Mean-field theory and entanglement in the transverse-field Ising model on a square with a triangular roof

Each site has a spin ½ with Pauli matrices X, Y, Z, and a string is a product of these. Is the lowest energy of a product of single-site states also a lower bound on the lowest eigenvalue E₀?
  (a) H = Z₁Z₂ + Z₁Z₄ + 3Z₁Z₅ + Z₂Z₃ + 3Z₂Z₅ + Z₃Z₄ − 2X₁ − 2X₂ − 2X₃ − 2X₄ − 2X₅
  (b) H = −2Z₁Z₂ − 2Z₁Z₄ + Z₁Z₅ − 2Z₂Z₃ + Z₂Z₅ + Z₃Z₄ − 3X₁ − 3X₂ − 4X₃ − 4X₄ − 5X₅

Bounds are rounded outwards (lower ones down, upper ones up). Percentages come from the rounded numbers as printed.

(a) Such a product, with Bloch vectors (xᵢ, yᵢ, zᵢ), has the energy E = z₁z₂ + z₁z₄ + 3z₁z₅ + z₂z₃ + 3z₂z₅ + z₃z₄ − 2x₁ − 2x₂ − 2x₃ − 2x₄ − 2x₅. Each vector has length at most 1, so with one Lagrange multiplier for each site,
  L = 3(x₁² + z₁²) + 3(x₂² + z₂²) + 3(x₃² + z₃²) + 3(x₄² + z₄²) + 5(x₅² + z₅²) ≤ 17,
and completing the squares gives
  2E + L + 92/15 = (1/3)(3x₁ − 2)² + (1/3)(3x₂ − 2)² + (1/3)(3x₃ − 2)² + (1/3)(3x₄ − 2)² + (1/5)(5x₅ − 2)² + (1/3)(z₂ + 3z₃ + z₄)² + (1/5)(3z₁ + 3z₂ + 5z₅)² + (1/30)(6z₁ − 4z₂ + 5z₄)² + (1/3)(z₂ + z₄)² + (3/2)z₄².
So every product of single-site states, and every mixture of them, has E ≥ −(17 + 92/15)/2 = −347/30 ≥ −11.5667.

Now allow entanglement, and start from the state with X₁ = X₂ = X₃ = X₄ = X₅ = 1. With c = cos θ and s = sin θ, U = exp(iθG/2) has U†PU = cP + i·sPG if P anticommutes with G. Apply U in turn for
  G = Z₁Y₅, c₁ = 4/5, s₁ = −3/5
  G = Y₂Z₅, c₂ = 4/5, s₂ = −3/5
  G = Z₁Y₄, c₃ = 24/25, s₃ = −7/25
  G = Z₂Y₃, c₄ = 24/25, s₄ = −7/25
Only products of the fixed strings have nonzero means in the starting state, so ⟨Z₁Z₂⟩ = s₁s₂ = 9/25, ⟨Z₁Z₄⟩ = s₃ = −7/25, ⟨Z₁Z₅⟩ = s₁ = −3/5, ⟨Z₂Z₃⟩ = s₄ = −7/25, ⟨Z₂Z₅⟩ = s₂ = −3/5, ⟨Z₃Z₄⟩ = s₁s₂s₃s₄ = 441/15625, ⟨X₁⟩ = c₁c₃ = 96/125, ⟨X₂⟩ = c₂c₄ = 96/125, ⟨X₃⟩ = c₄ = 24/25, ⟨X₄⟩ = c₃ = 24/25, ⟨X₅⟩ = c₁c₂ = 16/25. This gives ⟨H⟩ = 9/25 − 7/25 + 3·(−3/5) − 7/25 + 3·(−3/5) + 441/15625 − 2·(96/125) − 2·(96/125) − 2·(24/25) − 2·(24/25) − 2·(16/25) ≤ −11.9637. That is 3.4% deeper than the bound on products. So mean-field theory gives no lower bound, and every ground state is entangled.

On any set of mutually anticommuting strings P, Σ⟨P⟩² ≤ 1, because the operator Σ⟨P⟩P has the mean Σ⟨P⟩² and squares to that same number. These inequalities can be added with weights. The weighted sets
  2 × {Z₁Z₂, X₁}
  2 × {Z₂Z₃, X₃}
  2 × {Z₁Z₄, X₄}
  1 × {Z₃Z₄, X₃}
  1 × {Z₃Z₄, X₄}
  2 × {Z₁Z₅, X₁}
  3 × {Z₁Z₅, X₅}
  4 × {Z₂Z₅, X₂}
  1 × {Z₂Z₅, X₅}
add up to 2⟨Z₁Z₂⟩² + 2⟨Z₁Z₄⟩² + 5⟨Z₁Z₅⟩² + 2⟨Z₂Z₃⟩² + 5⟨Z₂Z₅⟩² + 2⟨Z₃Z₄⟩² + 4⟨X₁⟩² + 4⟨X₂⟩² + 3⟨X₃⟩² + 3⟨X₄⟩² + 4⟨X₅⟩² ≤ 18. By Cauchy–Schwarz, with each squared coupling divided by its coefficient in that sum,
  ⟨H⟩² ≤ 18·(1/2 + 1/2 + 9/5 + 1/2 + 9/5 + 1/2 + 4/4 + 4/4 + 4/3 + 4/3 + 4/4) = 1014/5,
so all states have ⟨H⟩ ≥ −13√30/5 ≥ −14.2408.

Hence −14.2408 ≤ E₀ ≤ −11.9637, a gap of 19% of the trial energy's depth below the spectrum's mean (at 0). Numerically (uncertified) E₀ ≈ −12.1011, so the lower bound has 94% of the slack.

(b) Here E = −2z₁z₂ − 2z₁z₄ + z₁z₅ − 2z₂z₃ + z₂z₅ + z₃z₄ − 3x₁ − 3x₂ − 4x₃ − 4x₄ − 5x₅. With
  L = 4(x₁² + z₁²) + 4(x₂² + z₂²) + 5(x₃² + z₃²) + 5(x₄² + z₄²) + 6(x₅² + z₅²) ≤ 24,
we have
  2E + L + 226/15 = (1/4)(4x₁ − 3)² + (1/4)(4x₂ − 3)² + (1/5)(5x₃ − 4)² + (1/5)(5x₄ − 4)² + (1/6)(6x₅ − 5)² + (1/5)(−2z₂ + 5z₃ + z₄)² + (1/6)(z₁ + z₂ + 6z₅)² + (1/30)(−5z₁ + z₂ + 12z₄)² + (1/3)(3z₁ − 2z₂)² + (5/3)z₂².
So every product of single-site states has E ≥ −(24 + 226/15)/2 = −293/15 ≥ −19.5334.

Now allow entanglement, and start from the state with X₁ = X₂ = X₃ = X₄ = X₅ = 1. Apply U in turn for
  G = Y₁Z₂, c₁ = 24/25, s₁ = 7/25
  G = Z₁Y₄, c₂ = 24/25, s₂ = 7/25
  G = Z₂Y₃, c₃ = 24/25, s₃ = 7/25
Then ⟨Z₁Z₂⟩ = s₁ = 7/25, ⟨Z₁Z₄⟩ = s₂ = 7/25, ⟨Z₁Z₅⟩ = ⟨Z₂Z₅⟩ = 0, ⟨Z₂Z₃⟩ = s₃ = 7/25, ⟨Z₃Z₄⟩ = s₁s₂s₃ = 343/15625, ⟨X₁⟩ = c₁c₂ = 576/625, ⟨X₂⟩ = c₁c₃ = 576/625, ⟨X₃⟩ = c₃ = 24/25, ⟨X₄⟩ = c₂ = 24/25, ⟨X₅⟩ = 1. This gives ⟨H⟩ = −2·(7/25) − 2·(7/25) − 2·(7/25) + 343/15625 − 3·(576/625) − 3·(576/625) − 4·(24/25) − 4·(24/25) − 5 ≤ −19.8676. That is 1.7% deeper than the bound on products, so the ground state is entangled.

The weighted sets
  5 × {Z₁Z₂, X₁}
  2 × {Z₁Z₂, X₂}
  3 × {Z₂Z₃, X₂}
  4 × {Z₂Z₃, X₃}
  7 × {Z₁Z₄, X₄}
  3 × {Z₃Z₄, X₃}
  4 × {Z₁Z₅, X₅}
  4 × {Z₂Z₅, X₅}
add up to 7⟨Z₁Z₂⟩² + 7⟨Z₁Z₄⟩² + 4⟨Z₁Z₅⟩² + 7⟨Z₂Z₃⟩² + 4⟨Z₂Z₅⟩² + 3⟨Z₃Z₄⟩² + 5⟨X₁⟩² + 5⟨X₂⟩² + 7⟨X₃⟩² + 7⟨X₄⟩² + 8⟨X₅⟩² ≤ 32. By Cauchy–Schwarz,
  ⟨H⟩² ≤ 32·(4/7 + 4/7 + 1/4 + 4/7 + 1/4 + 1/3 + 9/5 + 9/5 + 16/7 + 16/7 + 25/8) = 46516/105,
so all states have ⟨H⟩ ≥ −21.0478.

Hence −21.0478 ≤ E₀ ≤ −19.8676, a gap of 5.9% of the trial energy's depth below the spectrum's mean (at 0). Numerically E₀ ≈ −20.1084, so the lower bound has 80% of the slack.